BH⁵⁺ at a bond length of 0.4: a lower bound from the local energy, built term by term

An electron moves around two fixed nuclei on the z axis: A, of charge 5, at z = −0.2, and B, of charge 1, at z = 0.2. The boron nucleus is A, not B. The electron's distances are a from A and b from B. E is the ground-state energy. In atomic units, without the constant Coulomb energy between A and B,
  H = −∇²/2 + V, with V = −5/a − 1/b.
A large variational calculation gives E ≈ −14.9384 (computed), and the continuum starts at 0. The task is to prove a lower bound without a basis set.

The configurations are |a − b| ≤ 0.4 ≤ a + b. Let c = (a² + b² − 0.16)/(2ab), the cosine of the angle between the directions to A and B. The lowest state is unique and has no nodes, so it is a function of a and b. With Δ = ∇²,
  |∇a|² = 1, |∇b|² = 1, ∇a·∇b = c, Δa = 2/a, Δb = 2/b.

The local energy of φ = exp(−S) is
  W = Hφ/φ = V + ΔS/2 − |∇S|²/2.
For any state ψ of this form, integration by parts gives ⟨ψ|H − W|ψ⟩ = ∫|∇ψ − ψ∇φ/φ|²/2 ≥ 0, so E ≥ inf W (Barta's inequality). Here S must be finite inside the region. It may have cusps, but no kink across a surface, which would add a delta function to W. W is concave in the coefficients of S, so optimizing them is a convex problem with one constraint for each configuration, and only a few constraints are active. Adding a multiple of f to S changes W at the rate Δf/2 − ∇S·∇f. It can raise the best bound by at most its coefficient times the sum of these rates, weighted by the active constraints' Lagrange multipliers. Limits are for ε → 0⁺. Where W diverges, the constraint is that its leading coefficient is not negative, and the rates are those of that coefficient. The rates use the printed coefficients. Multipliers and optimized values are only computed. The multipliers add up to 1, apart from those where W diverges, and negligible ones are left out. “Proved” means that W ≥ the bound, with its denominators cleared, was verified rigorously for all configurations by Bernstein subdivision. Proved bounds are rounded down, and the gaps and their percentages come from the bounds and E as printed.

Start with S = αa + βb, for which
  W = (α − 5)/a + (β − 1)/b − α²/2 − β²/2 − αβc.
With β = 1 and α = 5, E ≥ −18 is proved, which leaves a gap of 3.1 to the computed E.
At the optimum, the active constraints are:
  (1) a = 0.5, b = 0.9 (on the axis, on the side of A): W = −α²/2 − αβ − β²/2 + 2α + 10β/9 − 100/9, multiplier 1
  (2) a = 0.4 + ε, b = ε (at B): εW → β − 1, multiplier 4.9
  (3) a = ε, b = 0.4 + ε (at A): εW → α − 5, multiplier 4
Constraint (1) lies on a = b − 0.4, where
  W = (β − 1)/b − (α + β)²/2 + 5(α − 5)/(5b − 2).

Each new term comes from a scan of simple ones, with constants sized from the variational wave function. Every candidate in turn is added, with all the coefficients roughly optimized, and one is picked by how much of the gap it closes, with a penalty for a long Δf. The other candidates shown are sampled afterwards, favouring those that gain, but leaving out any that beat it or nearly tie. Pairs of the candidates shown are tried too, though some may be skipped. A pair is kept only if it looks clearly better than those tried that include the term picked and have no tiny coefficient. The search also tries dropping a term that it added earlier, or changing any constant in it. These tries are reported only when they are adopted.

Round 1. About 25 candidates are tried for a term γf, including these:
  f = ab, Δf = 2a/b + 2b/a + 2c. It makes ε²W → −2γ² at a = 1/ε + 0.4, b = 1/ε, so γ = 0.
  f = a/(0.5 + b), Δf = 2/(a(0.5 + b)) − 2a/(b(0.5 + b)²) − 2c/(0.5 + b)² + 2a/(0.5 + b)³.
  f = ab/(0.3 + a + b), Δf = 2a/(b(0.3 + a + b)) + 2b/(a(0.3 + a + b)) + 2c/(0.3 + a + b) − 2a(2 + c)/(0.3 + a + b)² − 2b(2 + c)/(0.3 + a + b)² + 4ab(1 + c)/(0.3 + a + b)³.
  f = ln(a + b), Δf = 2/(a(a + b)) + 2/(b(a + b)) − 2(1 + c)/(a + b)².
With all the coefficients optimized again:
  f | rates at (1), (2), (3) | weighted sum | best γ | bound
  a/(0.5 + b) | −1.9, −1.6, 1.1 | −5.3 | −0.67 | −16.8
  ab/(0.3 + a + b) | −2.2, 0.57, 0.57 | 2.9 | 1.7 | −15.7
  ln(a + b) | −7.4, 2.5, 2.5 | 15 | no gain (meaning under about 1% of what is left to gain)
Keep ab/(0.3 + a + b), so that S = αa + βb + γab/(0.3 + a + b).
With γ = 1.7, β = 0.26 and α = 4.26, E ≥ −15.68 is proved, which leaves a gap of 0.74.
At the optimum, the active constraints are:
  (1) a = 0.187, b = 0.587 (on the axis, on the side of A): multiplier 0.45
  (2) a = 0.59, b = 0.19 (on the axis, on the side of B): multiplier 0.34
  (3) a = 0.095, b = 0.305 (between A and B, on the side of A): multiplier 0.21
Constraint (2) lies on a = 0.4 + b, where
  W = (β − 1)/b + 5(α − 5)/(2 + 5b) + 5γb/((2 + 5b)(0.7 + 2b)) + γ(2 + 5b)/(5b(0.7 + 2b)) + γ/(0.7 + 2b) − 3γ(2 + 5b)/(5(0.7 + 2b)²) − 3γb/(0.7 + 2b)² + 4γb(2 + 5b)/(5(0.7 + 2b)³) − (α + β + 0.2γ(2 + 5b)/(0.7 + 2b) + γb/(0.7 + 2b) − 0.4γb(2 + 5b)/(0.7 + 2b)²)²/2.

Round 2. About 25 candidates are tried for a term δf, including these:
  f = a/(0.5 + b).
  f = a/(2 + b), Δf = 2/(a(2 + b)) − 2a/(b(2 + b)²) − 2c/(2 + b)² + 2a/(2 + b)³.
  f = ab/(2 + a + b), Δf = 2a/(b(2 + a + b)) + 2b/(a(2 + a + b)) + 2c/(2 + a + b) − 2a(2 + c)/(2 + a + b)² − 2b(2 + c)/(2 + a + b)² + 4ab(1 + c)/(2 + a + b)³.
  f = ln(0.05 + ab), Δf = −4(4 − 75a² − 75b² − 500a³b − 500ab³)/(5ab(1 + 20ab)²).
With all the coefficients optimized again:
  f | rates at (1), (2), (3) | weighted sum | best δ | bound
  a/(0.5 + b) | −0.18, −5.5, 8.1 | −0.25 | no gain
  a/(2 + b) | −0.0633, −1.83, 2.67 | −0.090 | −0.62 | −15.63
  ab/(2 + a + b) | −0.032, −0.053, 0.59 | 0.091 | 0.80 | −15.61
  ln(0.05 + ab) | −10, −10, 16 | −4.5 | −0.047 | −15.47
Keep ln(0.05 + ab), so that S = αa + βb + γab/(0.3 + a + b) + δ ln(0.05 + ab).
With δ = −0.047, γ = 1.86, β = 0.314 and α = 4.32, E ≥ −15.5 is proved, which leaves a gap of 0.56.
At the optimum, the active constraints are:
  (1) a = 0.66, b = 0.26 (on the axis, on the side of B): multiplier 0.5
  (2) a = 0.27, b = 0.67 (on the axis, on the side of A): multiplier 0.26
  (3) a = 0.085, b = 0.315 (between A and B, on the side of A): multiplier 0.24
  (4) a = ε, b = 0.4 + ε (at A): εW → α + 4γ/7 + 8δ − 5, multiplier 0.66

Round 3. About 20 candidates are tried for a term ηf, including these:
  f = a², Δf = 6. It makes ε²W → −2η² at a = 1/ε + 0.4, b = 1/ε, so η = 0.
  f = ln(a + b).
  f = ln(0.3 + a + b), Δf = 2/(a(0.3 + a + b)) + 2/(b(0.3 + a + b)) − 2(1 + c)/(0.3 + a + b)².
  f = ab. It makes ε²W → −2η² at a = 1/ε + 0.4, b = 1/ε, so η = 0.
With all the coefficients optimized again:
  f | rates at (1), (2), (3), (4) | weighted sum | best η | bound
  ln(a + b) | −8.3, −8.3, 37, 2.5 | 4.2 | 0.056 | −15.35
  ln(0.3 + a + b) | −5.8, −5.8, 21, 1.4 | 1.6 | 0.14 | −15.34
Keep ln(0.3 + a + b), so that S = αa + βb + γab/(0.3 + a + b) + δ ln(0.05 + ab) + η ln(0.3 + a + b).
With η = 0.15, δ = −0.09, γ = 2.42, β = 0.123 and α = 4.123, E ≥ −15.34 is proved, which leaves a gap of 0.40.
At the optimum, the active constraints are:
  (1) a = 0.134, b = 0.389 (on the side of A): multiplier 0.53
  (2) a = 0.3, b = 0.7 (on the axis, on the side of A): multiplier 0.26
  (3) a = 0.7, b = 0.3 (on the axis, on the side of B): multiplier 0.21
  (4) a = 0.4 + ε, b = ε (at B): εW → β + 4γ/7 + 8δ + 10η/7 − 1, multiplier 0.5

Round 4. About 13 candidates are tried for a term ζf, including these:
  f = a²/(0.3 + a²), Δf = 6/(0.3 + a²) − 14a²/(0.3 + a²)² + 8a⁴/(0.3 + a²)³.
  f = a². It makes ε²W → −2ζ² at a = 1/ε + 0.4, b = 1/ε, so ζ = 0.
  f = ln(0.2 + ab), Δf = 2a/(b(0.2 + ab)) + 2b/(a(0.2 + ab)) + 2c/(0.2 + ab) − a²/(0.2 + ab)² − b²/(0.2 + ab)² − 2abc/(0.2 + ab)².
  f = (a − b)⁴, Δf = 8(a − b)³/a − 8(a − b)³/b + 24(1 − c)(a − b)².
  f = (a − b)³, Δf = −6a²/b + 30a + 6b²/a − 30b − 12ac + 12bc.
One more from the sample is left out, because its weighted sum of rates is unreliable.
With all the coefficients optimized again:
  f | rates at (1), (2), (3), (4) | weighted sum | best ζ | bound
  a²/(0.3 + a²) | 4.3, −2.3, −3.4, 0 | 0.97 | 0.16 | −15.32
  ln(0.2 + ab) | 3.7, −6.9, −6.9, 2 | −0.28 | −0.023 | −15.33
  (a − b)⁴ | 0.660, −0.488, −0.488, −0.256 | −0.0076 | no gain
  (a − b)³ | −1.2, 0.91, −0.91, −0.48 | −0.83 | −0.15 | −15.27
Keep (a − b)³, so that S = αa + βb + γab/(0.3 + a + b) + δ ln(0.05 + ab) + η ln(0.3 + a + b) + ζ(a − b)³.
With ζ = −0.14, η = 0.2, δ = −0.1, γ = 2.55, β = −0.01 and α = 4.125, E ≥ −15.29 is proved, which leaves a gap of 0.35.
At the optimum, the active constraints are:
  (1) a = 0.165, b = 0.318 (on the side of A): multiplier 0.39
  (2) a = 0.233, b = 0.633 (on the axis, on the side of A): multiplier 0.37
  (3) a = 0.63, b = 0.23 (on the axis, on the side of B): multiplier 0.24
  (4) a = ε, b = 0.4 + ε (at A): εW → α + 4γ/7 + 8δ + 0.48ζ + 10η/7 − 5, multiplier 0.78

Round 5. Try other constants in the term ab/(0.3 + a + b), written as ab/(k + a + b):
  k = 0.05: −15.57
  k = 0.1: −15.46
  k = 1: −15.14
  k = 2: −15.34
Keep k = 1, so that S = αa + βb + γab/(1 + a + b) + δ ln(0.05 + ab) + η ln(0.3 + a + b) + ζ(a − b)³.
With ζ = −0.23, η = 0.36, δ = −0.037, γ = 3.6, β = −0.35 and α = 3.87, E ≥ −15.16 is proved, which leaves a gap of 0.22.
At the optimum, the active constraints are:
  (1) a = 0.246, b = 0.646 (on the axis, on the side of A): multiplier 0.56
  (2) a = 0.172, b = 0.325 (on the side of A): multiplier 0.44
  (3) a = 0.4 + ε, b = ε (at B): εW → β + 2γ/7 + 8δ − 0.48ζ + 10η/7 − 1, multiplier 0.5
  (4) a = ε, b = 0.4 + ε (at A): εW → α + 2γ/7 + 8δ + 0.48ζ + 10η/7 − 5, multiplier 0.27

Round 6. About 12 candidates are tried for a term κf, including these:
  f = (a − b)⁴.
  f = ln(0.2 + ab).
  f = ab. It makes ε²W → −2κ² at a = 1/ε + 0.4, b = 1/ε, so κ = 0.
  f = ln(0.1 + a² + b²), Δf = 8(23 + 50a² + 50b²)/(1 + 10a² + 10b²)².
  f = a². It makes ε²W → −2κ² at a = 1/ε + 0.4, b = 1/ε, so κ = 0.
With all the coefficients optimized again:
  f | rates at (1), (2), (3), (4) | weighted sum | best κ | bound
  (a − b)⁴ | −0.64, 0.38, −0.26, −0.26 | −0.39 | −0.28 | −15.041
  ln(0.2 + ab) | −5.2, 2.1, 2, 2 | −0.45 | −0.019 | −15.139
  ln(0.1 + a² + b²) | −10.9, 16.4, 0, 0 | 1.1 | 0.091 | −15.062
Keep (a − b)⁴, so that S = αa + βb + γab/(1 + a + b) + δ ln(0.05 + ab) + η ln(0.3 + a + b) + ζ(a − b)³ + κ(a − b)⁴.
With κ = −0.28, ζ = −0.32, η = 0.3, δ = −0.034, γ = 3.1, β = −0.264 and α = 4.04, E ≥ −15.044 is proved, which leaves a gap of 0.11.
At the optimum, the active constraints are:
  (1) a = 0.34, b = 0.74 (on the axis, on the side of A): multiplier 0.41
  (2) a = 0.134, b = 0.406 (on the side of A): multiplier 0.41
  (3) a = 0.297, b = 0.206 (on the side of B): multiplier 0.18
  (4) a = ε, b = 0.4 + ε (at A): εW → α + 2γ/7 + 8δ + 0.48ζ + 10η/7 − 0.256κ − 5, multiplier 0.19
  (5) a = 0.4 + ε, b = ε (at B): εW → β + 2γ/7 + 8δ − 0.48ζ + 10η/7 − 0.256κ − 1, multiplier 0.18

Round 7. About 11 candidates are tried for a term νf, including these:
  f = a²/(0.03 + a²), Δf = 6/(0.03 + a²) − 14a²/(0.03 + a²)² + 8a⁴/(0.03 + a²)³.
  f = ln(0.1 + a² + b²).
  f = a²/(0.3 + a²).
  f = a². It makes ε²W → −2ν² at a = 1/ε + 0.4, b = 1/ε, so ν = 0.
  f = ab. It makes ε²W → −2ν² at a = 1/ε + 0.4, b = 1/ε, so ν = 0.
With all the coefficients optimized again:
  f | rates at (1), (2), (3), (4), (5) | weighted sum | best ν | bound
  a²/(0.03 + a²) | −5.4, 2.0, −5.8, 0, 0 | −2.4 | −0.0015 | −15.039
  ln(0.1 + a² + b²) | −11.3, 7.48, 11.5, 0, 0 | 0.50 | 0.074 | −15.011
  a²/(0.3 + a²) | −3.0, 4.2, −1.2, 0, 0 | 0.28 | no gain
Keep ln(0.1 + a² + b²), so that S = αa + βb + γab/(1 + a + b) + δ ln(0.05 + ab) + η ln(0.3 + a + b) + ζ(a − b)³ + κ(a − b)⁴ + ν ln(0.1 + a² + b²).
With ν = 0.074, κ = −0.2, ζ = −0.321, η = 0.31, δ = −0.025, γ = 3.92, β = −0.568 and α = 3.7401, E ≥ −15.014 is proved, which leaves a gap of 0.076.

In all, S = 3.7401a − 0.568b + 3.92ab/(1 + a + b) − 0.025 ln(0.05 + ab) + 0.31 ln(0.3 + a + b) − 0.321(a − b)³ − 0.2(a − b)⁴ + 0.074 ln(0.1 + a² + b²)
gives E ≥ −15.014. The gap is 2.5% of the first one, and 0.51% of the binding energy. Optimized, all the terms give −15.011, and leaving out one that was added earlier would give:
  without ab/(1 + a + b): −15.42
  without ln(0.05 + ab): −15.092
  without ln(0.3 + a + b): −15.28
  without (a − b)³: −15.26
  without (a − b)⁴: −15.062